Testing seven moments of three boson modes

The a are boson annihilation operators. Does any state have these means?
  (a) ⟨a₁³⟩ = 0, ⟨a₁†a₁⟩ = 1.36, ⟨a₃†a₃⟩ = 0.18, ⟨a₁†²a₁²⟩ = 1.28, ⟨a₃†a₁a₂⟩ = −0.08, ⟨a₂†a₁²a₃⟩ = 0, ⟨a₂†a₃†a₂a₃⟩ = 0.02
  (b) ⟨a₁³⟩ = −0.7, ⟨a₁†a₁⟩ = 0.22, ⟨a₃†a₃⟩ = 0.48, ⟨a₁†²a₁²⟩ = 0.36, ⟨a₃†a₁a₂⟩ = 0.2, ⟨a₂†a₁²a₃⟩ = 0.5, ⟨a₂†a₃†a₂a₃⟩ = 0.54
  (c) ⟨a₁³⟩ = −0.7, ⟨a₁†a₁⟩ = 0.35, ⟨a₃†a₃⟩ = 0.2, ⟨a₁†²a₁²⟩ = 0.1, ⟨a₃†a₁a₂⟩ = −0.55, ⟨a₂†a₁²a₃⟩ = 0.1, ⟨a₂†a₃†a₂a₃⟩ = 0.95
  (d) ⟨a₁³⟩ = 0.4, ⟨a₁†a₁⟩ = 0.1, ⟨a₃†a₃⟩ = 0.2, ⟨a₁†²a₁²⟩ = 0, ⟨a₃†a₁a₂⟩ = −0.1, ⟨a₂†a₁²a₃⟩ = 0.5, ⟨a₂†a₃†a₂a₃⟩ = 0.56

(a) For A = x₁·a₁ + x₂·a₁†² + x₃·a₂†a₃ with real x, every state has ⟨A†A⟩ = xᵀMx ≥ 0. Here Mᵢⱼ is the real part of ⟨Oᵢ†Oⱼ⟩, for the operators O in A. The given means are real, so the adjoint of each operator has the same mean:
  M₁₁ = ⟨a₁†a₁⟩; M₁₂ = ⟨a₁³⟩; M₁₃ = ⟨a₃†a₁a₂⟩
  M₂₂ = 2 + 4⟨a₁†a₁⟩ + ⟨a₁†²a₁²⟩; M₂₃ = ⟨a₂†a₁²a₃⟩
  M₃₃ = ⟨a₃†a₃⟩ + ⟨a₂†a₃†a₂a₃⟩
With the given numbers, M = [[1.36, 0, −0.08], [0, 8.72, 0], [−0.08, 0, 0.2]]. No principal 2 × 2 minor is negative. Completing squares,
  25xᵀMx = 218x₂² + (1/5)(−2x₁ + 5x₃)² + (166/5)x₁².

No square has a negative coefficient, which proves nothing by itself. But the means are those of (2 + a₂† + 2a₃† − 2a₁†a₂† + 4a₁†² − a₂†a₃† + a₂†² + a₃†²)|0⟩, of squared norm 50.

(b) With the given numbers, M = [[0.22, −0.7, 0.2], [−0.7, 3.24, 0.5], [0.2, 0.5, 1.02]]. Completing squares,
  50xᵀMx = (1/11)(11x₁ − 35x₂ + 10x₃)² + (1/5071)(625x₂ + 461x₃)² − (12168/461)x₂².

The squared forms are independent, so a negative coefficient makes xᵀMx negative for some x, and no state has these means. For example, A = 3a₁ + a₁†² − a₂†a₃ demands 2 + 13⟨a₁†a₁⟩ + ⟨a₃†a₃⟩ − 6⟨a₃†a₁a₂⟩ + 6⟨a₁³⟩ − 2⟨a₂†a₁²a₃⟩ + ⟨a₁†²a₁²⟩ + ⟨a₂†a₃†a₂a₃⟩ ≥ 0, but 2 + 13·0.22 + 0.48 − 6·0.2 + 6·(−0.7) − 2·0.5 + 0.36 + 0.54 = −0.16.

(c) With the given numbers, M = [[0.35, −0.7, −0.55], [−0.7, 3.5, 0.1], [−0.55, 0.1, 1.15]]. Completing squares,
  20xᵀMx = (1/7)(7x₁ − 14x₂ − 11x₃)² + (10/7)(−7x₂ + 2x₃)² − 28x₂².

No state has these means: A = 4a₁ + a₁†² + 2a₂†a₃ demands 2 + 20⟨a₁†a₁⟩ + 4⟨a₃†a₃⟩ + 16⟨a₃†a₁a₂⟩ + 8⟨a₁³⟩ + 4⟨a₂†a₁²a₃⟩ + ⟨a₁†²a₁²⟩ + 4⟨a₂†a₃†a₂a₃⟩ ≥ 0, but 2 + 20·0.35 + 4·0.2 + 16·(−0.55) + 8·(−0.7) + 4·0.1 + 0.1 + 4·0.95 = −0.3.

(d) With the given numbers, M = [[0.1, 0.4, −0.1], [0.4, 2.4, 0.5], [−0.1, 0.5, 0.76]]. Completing squares,
  50xᵀMx = 5(x₁ + 4x₂ − x₃)² + (5/8)(8x₂ + 9x₃)² − (141/8)x₃².

No state has these means: A = 4a₁ − a₁†² + a₂†a₃ demands 2 + 20⟨a₁†a₁⟩ + ⟨a₃†a₃⟩ + 8⟨a₃†a₁a₂⟩ − 8⟨a₁³⟩ − 2⟨a₂†a₁²a₃⟩ + ⟨a₁†²a₁²⟩ + ⟨a₂†a₃†a₂a₃⟩ ≥ 0, but 2 + 20·0.1 + 0.2 + 8·(−0.1) − 8·0.4 − 2·0.5 + 0.56 = −0.24.